Ground-state bootstrap of coupled anharmonic modes

On the whole of ℝ², with ħ = 1, H = ½(p_x² + p_y²) + V and
  V = 0.5x² + x⁴ + y² + 0.5x²y² + 0.25xy.
Bound the ground energy E₀ on both sides.

Bounds, including derived ones, are rounded outwards (lower ones down, upper ones up). Widths, growth factors and percentages come from the printed numbers, and keep two significant digits.

The ground state is invariant under (x, y) → (−x, −y). The partial derivatives of V are
  V_x = 4x³ + xy² + x + 0.25y
  V_y = x²y + 0.25x + 2y
Stationarity, ⟨[H, O]⟩ = 0, gives
  O = xp_x: ⟨p_x²⟩ = 4⟨x⁴⟩ + ⟨x²y²⟩ + ⟨x²⟩ + 0.25⟨xy⟩
  O = yp_y: ⟨p_y²⟩ = ⟨x²y²⟩ + 0.25⟨xy⟩ + 2⟨y²⟩
  O = xp_y − yp_x: −3⟨x³y⟩ − ⟨xy³⟩ + 0.25⟨x²⟩ + ⟨xy⟩ − 0.25⟨y²⟩ = 0
So E₀ = ⟨ε⟩, with ε = 3x⁴ + 1.5x²y² + x² + 0.5xy + 2y².

Every state has ⟨O†O⟩ ≥ 0, and the ground state also has ⟨O†[H, O]⟩ ≥ 0, as O cannot lower its energy. For O = ∂_x + W, with a polynomial W, these are ⟨P⟩ ≥ 0 and ⟨N⟩ ≥ 0, where
  P = xV_x + W² − W_x, N = ½V_xx − 2WV_x + 0.5|∇W|², and likewise in the other variables.

From below:
  O = ∂_x + 1.5x + 0.1y: P₁ = 4x⁴ + x²y² + 3.25x² + 0.55xy + 0.01y² − 1.5
  O = ∂_y + 0.1x + 1.4y: P₂ = x²y² + 0.01x² + 0.53xy + 3.96y² − 1.4
  ε − 0.5P₁ − 0.5P₂ = x⁴ + 0.5x²y² − 0.63x² − 0.04xy + 0.015y² + 1.45
This equals 1.34 + 0.015y² + vᵀGv, where the positive pivots of G's Gaussian elimination show that it is a sum of squares:
  v = (xy, x², 1), G = [0.5, 0, −0.02; 0, 1, −0.315; −0.02, −0.315, 0.11], pivots ≈ 0.50, 1.0, 0.010
Hence E₀ ≥ 1.34.

From above:
  O = ∂_x + 2.6x: N₃ = −20.8x⁴ − 5.2x²y² + 0.8x² − 1.3xy + 0.5y² + 3.88
  O = ∂_y + 1.6y: N₄ = −3.2x²y² + 0.5x² − 0.8xy − 6.4y² + 2.28
  −ε − 0.21N₃ − 0.33N₄ = 1.368x⁴ + 0.648x²y² − 1.333x² + 0.037xy + 0.007y² − 1.5672
This equals −1.9 + 0.007y² + vᵀGv:
  v = (xy, x², 1), G = [0.648, 0, 0.0185; 0, 1.368, −0.6665; 0.0185, −0.6665, 0.3328], pivots ≈ 0.65, 1.4, 0.0075
Hence E₀ ≤ 1.9.

Give weight 1 to x and y and weight 2 to each momentum. Both conditions, for all O up to a total weight, and stationarity, for products of two such O, form a semidefinite program in the moments. Its least and greatest ⟨H⟩ bound E₀, and its duals are checked exactly. The width between the bounds is relative to the zero-point energy, E₀ − min V ≈ 1.55.

constraints | free moments | lower | upper | width | seconds
⟨V⟩ with position moments only | 8 | −0.0001 | none | — | 0.03
weight 2, without ⟨O†[H, O]⟩ ≥ 0 | 7 | 1.35 | none | — | 0.04
weight 2 (8 operators) | 7 | 1.35 | 1.89 | 0.35 | 0.06
weight 3 (16 operators) | 15 | 1.55113 | 1.565 | 0.0089 | 0.09
weight 4 (30 operators) | 24 | 1.5520954 | 1.552143 | 3.1×10⁻⁵ | 0.2
weight 5 (50 operators) | 39 | 1.55209840 | 1.55209848 | 5.2×10⁻⁸ | 0.9

Trial states give E₀ ≤ 1.5543 (Hartree product) and E₀ ≤ 1.55209841 (44 oscillator states a variable). The bootstrap's upper bound passes the first at weight 4.

With constraints left out at weight 4, each bound's distance from the opposite end of the best interval, [1.55209840, 1.55209841], grows by the factor in brackets:

restriction | lower | upper
no product of two momenta | 1.552069 (×9.8) | 1.55225 (×3.4)
no O above weight 2 mixes variables | 1.5510 (×360) | 1.5552 (×70)
⟨O†O⟩ only without momenta | 1.465 (×29000) | 1.563 (×240)
⟨O†[H, O]⟩ ≥ 0 only to weight 3, stationarity kept | 1.55113 (×320) | 1.565 (×290)
no O of weight 4 acts on y | 1.552048 (×17) | 1.5538 (×38)

The same constraints bound other means. The further columns are uncertified.

mean of | certified at weight 4 | a loose optimum at weight 2, without ⟨O†[H, O]⟩ ≥ 0 | Hartree product state
x² | [0.24935, 0.24942] | 0.33 | 0.25
y² | [0.33500, 0.33501] | 0.36 | 0.33
xy | [−0.01110, −0.01109] | −0.018 | 0 within 10⁻⁴
x⁴ | [0.17237, 0.17242] | 0.11 | 0.17
p_x² | [1.01687, 1.01696] | 0.76 | 1.02

The covariance of x and y is in [−0.01110, −0.01109], so they are anticorrelated. O = −0.14x + y + 0.01x³ − 0.03x²y + 0.01xy² has zero mean, ⟨O[H, O]⟩ ≤ 0.5009 and ⟨O²⟩ ≥ 0.3371, so E₁ − E₀ ≤ 1.486 (diagonalization gives 1.486). A Gaussian with variances 0.24 and 0.33 gives E₀ ≤ 1.56203, above the best upper bound by 0.64% of the zero-point energy.